19 + 4 unequal charges on the sphere S² with the long-range repulsion −r

23 classical particles lie on the unit sphere in ℝ³: 19 of kind A with charge q = 1 and 4 of kind B with charge q = 3. A pair at chord distance r has the energy qq′ times −r. Enclose the lowest total energy E₀.

Bounds are rounded outwards (lower ones down, upper ones up). Unless stated otherwise, gaps come from the printed bounds.

With t = x·y = 1 − r²/2, two unit charges have f(t) = −(2 − 2t)^(1/2). The zonal polynomials of S² are P₁ = t, P₂ = (3t² − 1)/2, P₃ = (5t³ − 3t)/2, P₄ = (35t⁴ − 30t² + 3)/8, … By the addition theorem, Σ_ij z_i z_j P_k(t_ij) ≥ 0 for any weights z.

First take z = q. Then any h = Σ c_k P_k ≤ f with c₁, c₂, … ≥ 0 gives E₀ ≥ [961c₀ − 55h(1)]/2, as Σq = 31 and Σq² = 55. That is the Delsarte–Yudin problem for M = 961/55 ≈ 17.473 equal particles. If their low multipoles vanished, a particle's partners would have Σ t^j = M⟨t^j⟩ − 1, with the uniform average ⟨t^j⟩, that is −1, 4.8242, −1, 2.4945, −1, 1.4961, … The best h of degree m touches f at the nodes t of their Gauss or Radau rule, with weights w, and proves 27.5 Σ w f. The table uses the unrounded t and w.
m | t (w) | f(t) | lower bound
1 | −0.061 (16.47) | −1.457 | −659.8
2 | −1 (4.07), 0.247 (12.41) | −2.000, −1.227 | −642.30
3 | −0.612 (8.03), 0.464 (8.44) | −1.796, −1.036 | −636.97
4 | −1 (1.74), −0.362 (8.1), 0.553 (6.64) | −2.000, −1.650, −0.9459 | −635.75
5 | −0.811 (4.08), −0.145 (6.9), 0.602 (5.5) | −1.903, −1.513, −0.8919 | −635.359
6 | −1 (0.65), −0.718 (4.18), −0.090 (6.36), 0.610 (5.28) | −2.000, −1.854, −1.477, −0.8827 | −635.321

A single h touches f at the same t for all pairs, whatever their charges. Instead give pairs of the kinds a and b their own h_ab = c_ab + Σ G_k[a, b] P_k ≤ f. If the matrices G_k are positive semidefinite, each multipole term T_k = ½ Σ_ij q_i q_j G_k[a_i, a_j] P_k(t_ij) is nonnegative, and E is a constant plus Σ_pairs qq′(f − h_ab) + Σ T_k. A certificate of degree 4, checked in interval arithmetic, is
h_AA = −1.34191 + 0.7827 P₁ + 0.1642 P₂ + 0.0593 P₃ + 0.0197 P₄
h_AB = −1.34441 + 0.7712 P₁ + 0.15 P₂ + 0.0447 P₃ + 0.0103 P₄
h_BB = −1.34861 + 0.7599 P₁ + 0.1371 P₂ + 0.034 P₃ + 0.0054 P₄
The G_k pass an exact positivity test, with determinants 2.4×10⁻⁵, 1.2×10⁻⁵, 1.8×10⁻⁵, 2.9×10⁻⁷. The constant is qq′c_ab for each pair, less ½q² Σ_k G_k[a, a] for each particle:
E₀ ≥ 171 × (−1.34191) + 228 × (−1.34441) + 54 × (−1.34861) − 9.5 × 1.0259 − 18 × 0.9364 = −635.41828.

Semidefinite programs give the best certificates. The middle columns are the dual optimum's nearest shell with at least 0.05 partners, as t (partners), and are uncertified.
degree | A around A | A around B | B around B | lower bound | seconds
1 | −0.005 (18) | −0.079 (19) | −0.16 (3) | −659.7 | 0.07
2 | 0.324 (14.16) | 0.217 (13.29) | 0.099 (2.69) | −642.08 | 0.1
4 | 0.663 (7.66) | 0.478 (6.93) | 0.309 (2.09) | −635.391 | 0.2
6 | 0.756 (5.43) | 0.528 (4.75) | 0.318 (2.68) | −634.762 | 0.3
8 | 0.782 (4.61) | 0.556 (3.64) | 0.349 (2.71) | −634.6469 | 0.4
13 | 0.784 (4.57) | 0.552 (3.61) | 0.354 (2.7) | −634.6444 | 0.7
22 | 0.784 (4.55) | 0.552 (3.61) | 0.355 (2.7) | −634.6439 | 1.0

The best of 800 numerical descents (point group C1) has its nearest pairs in these ranges (up to four in a row).
pairs | t (partners) | energy of all such pairs
A around A | 0.83 to 0.12 (9.89), 0.05 to −0.67 (6.11), −0.75 to −1 (2) | −217.06999
A around B | 0.62 to 0.5 (3.75), 0.24 (0.25), 0.13 (0.25), 0.06 to −0.15 (4.25) | −349.67676
B around B | 0.36 to 0.33 (2.5), −0.66 (0.5) | −67.87068
So −634.6439 ≤ E₀ ≤ −634.6174. Relative to the correlation energy (the 30.62 saved over random positions), the gap is 2.3% with a single h of degree 6, and with matrices 82% at degree 1, 24% at 2, 2.5% at 4, 0.47% at 6, 0.096% at 8, 0.088% at 13 and 0.087% at 22.

From unrounded values, the last gap comes from f − h on AA pairs (20%), T₉ (16%), T₈ (14%), f − h on AB pairs (10%) and other terms, each no larger (40% in all). In the degree-22 certificate, the top eigenvectors of G₁, G₂, …, times the charges, weight a B 2.94, 2.64, 2.09, 1.27, 0.35 times as much as an A, against the charge ratio 3.